⁵³Ca in the f7/2–p3/2–p1/2–f5/2 shell model with a contact force, spin 1/2

⁵³Ca is modelled as 13 neutrons outside an inert ⁴⁰Ca core, in the finite basis of the orbits 0f7/2, 1p3/2, 1p1/2 and 0f5/2 at ε = 0, 2.1, 4 and 6.5 MeV. They interact only through the contact force −C b³ δ(r₁ − r₂), for oscillator orbitals of length b, with C = 80 MeV. Bound E, the lowest of the 415 levels with spin I = 1/2.

Bounds are rounded outwards (lower ones down, upper ones up). Gaps come from the printed numbers, and each set of other percentages is rounded to sum to 100%, counting any unlisted rest.

Some diagonal elements of the interaction V, in MeV:
p3/2–p3/2, J = 0, 2: −2.88, −0.58
p3/2–p1/2, J = 1, 2: 0, −1.15
p3/2–f5/2, J = 1…4: 0, −0.19, 0, −0.63
p1/2–p1/2, J = 0: −1.44
p1/2–f5/2, J = 2, 3: −0.66, 0
f5/2–f5/2, J = 0, 2, 4: −2.92, −0.67, −0.28
Between J = 0 pairs in f7/2, p3/2, p1/2, f5/2, V ≈ [−3.89, −1.55, −1.10, −3.37; −1.55, −2.88, −2.04, −1.34; −1.10, −2.04, −1.44, −0.95; −3.37, −1.34, −0.95, −2.92].

Average over all determinants of (f7/2)⁸ (p3/2)⁴ (p1/2)¹. Pair counts times means of the unrounded V are 28·(−0.5559) for f7/2–f7/2, 32·(−0.2738) for f7/2–p3/2, 8·(−0.2738) for f7/2–p1/2, 6·(−0.9603) for p3/2–p3/2 and 4·(−0.7203) for p3/2–p1/2. With Σε = 12.4, this centroid, taken without regard to spin, is −22.76.

H is the sum over 78 pairs of V + (ε₁ + ε₂)/12, whose lowest eigenvalues are at least −7.930 (J = 0), −2.888 (J = 2), −2.339 (J = 0) and −1.716 (J = 4). So E ≥ 78·(−7.930) ≥ −618.54. By Sasaki's bound one pair state holds at most (13 − 1)/2 = 6 pairs, so filling the multiplets gives E ≥ 6·(−7.930) + 30·(−2.888) + 6·(−2.339) + 36·(−1.716) ≥ −210.03.

Minimizing ⟨H⟩ over two-body density matrices that obey necessary conditions gives a lower bound. Coupled to good angular momentum, the matrix has 94 entries, with ⟨I²⟩ = 3/4. D, Q and G require ⟨O†O⟩ ≥ 0 for O = aa, a†a† and a†a, and T1 and T2 require ⟨O†O + OO†⟩ ≥ 0 for a†a†a† and a†a†a, in blocks labelled by the rank of O. Where a row's optimum clearly violates a block not yet imposed, one is named.
conditions | blocks, largest size | E ≥ | gap | violated eigenvalue | time
D | 7, 8 | −380.37 | 4243% | G(1): −11 | 50 ms
DQ | 14, 8 | −111.82 | 1035% | G(1): −2.7 | 70 ms
DG | 15, 13 | −28.85 | 43% | Q(0): −0.25 | 0.1 s
DQG | 22, 13 | −28.16 | 35% | T2(3/2): −0.032 | 0.2 s
+T1 | 31, 28 | −28.12 | 35% | T2(5/2): −0.024 | 0.4 s
+T2 | 41, 89 | −27.65 | 29% | – | 3 s
From above, diagonalization (7,531 states, 0.8 s) gives −25.23. So −27.65 ≤ E ≤ −25.23 MeV, with the lower bound from the +T2 row, whose own certificate isn't printed. Gaps to that upper bound are shares of 8.37 MeV, the depth of V's lowest eigenvalue.

In the trial state, the DQG certificate's squares make up its gap of 2.93 MeV (G 93%, Q 6%, D 1%). Of its 8 G blocks, these matter most. Listed, from unrounded values, are the lowest eigenvalue at the DQ optimum, the MeV lost if the block is dropped, its squares' value in the trial state, and the main transitions in its leading square.
block | eigenvalue | loss | value | transitions
(1) | −2.66 | 9.0 | 1.44 | 52% f5/2→f7/2, 14% f5/2→f5/2, 11% f7/2→f7/2
(3) | −1.71 | 1.7 | 0.37 | 51% f7/2→f7/2, 19% f5/2→f7/2, 10% p3/2→f7/2
(2) | −2.12 | 0.27 | 0.80 | 48% f5/2→f7/2, 19% p3/2→f7/2, 10% p1/2→p3/2
(4) | −1.33 | 0.050 | 0.08 | 82% f5/2→f7/2, 7% f5/2→p3/2
(5) | −1.00 | 0.035 | 0.02 | 61% f7/2→f7/2, 20% f5/2→f7/2, 11% p3/2→f7/2

The orbits' occupations (uncertified), and the number of pairs in the fullest J = 0 state:
optimum | f7/2 | p3/2 | p1/2 | f5/2 | pairs
DQ | 6.03 | 2.63 | 0.94 | 3.41 | 14.08
DQG | 7.39 | 3.41 | 1.19 | 1.01 | 1.92
+T1 | 7.38 | 3.39 | 1.22 | 1.01 | 1.94
+T2 | 7.43 | 3.40 | 1.19 | 0.98 | 1.88
diagonalization | 7.64 | 3.77 | 1.01 | 0.58 | 1.38

With ⟨H⟩ ≤ −25.22 (just above the upper bound) added, the last rung proves that the lowest state has, on average, 6.14 to 8.00 nucleons in f7/2, 2.03 to 4.00 in p3/2, 0.06 to 2.00 in p1/2 and 0.14 to 2.70 in f5/2.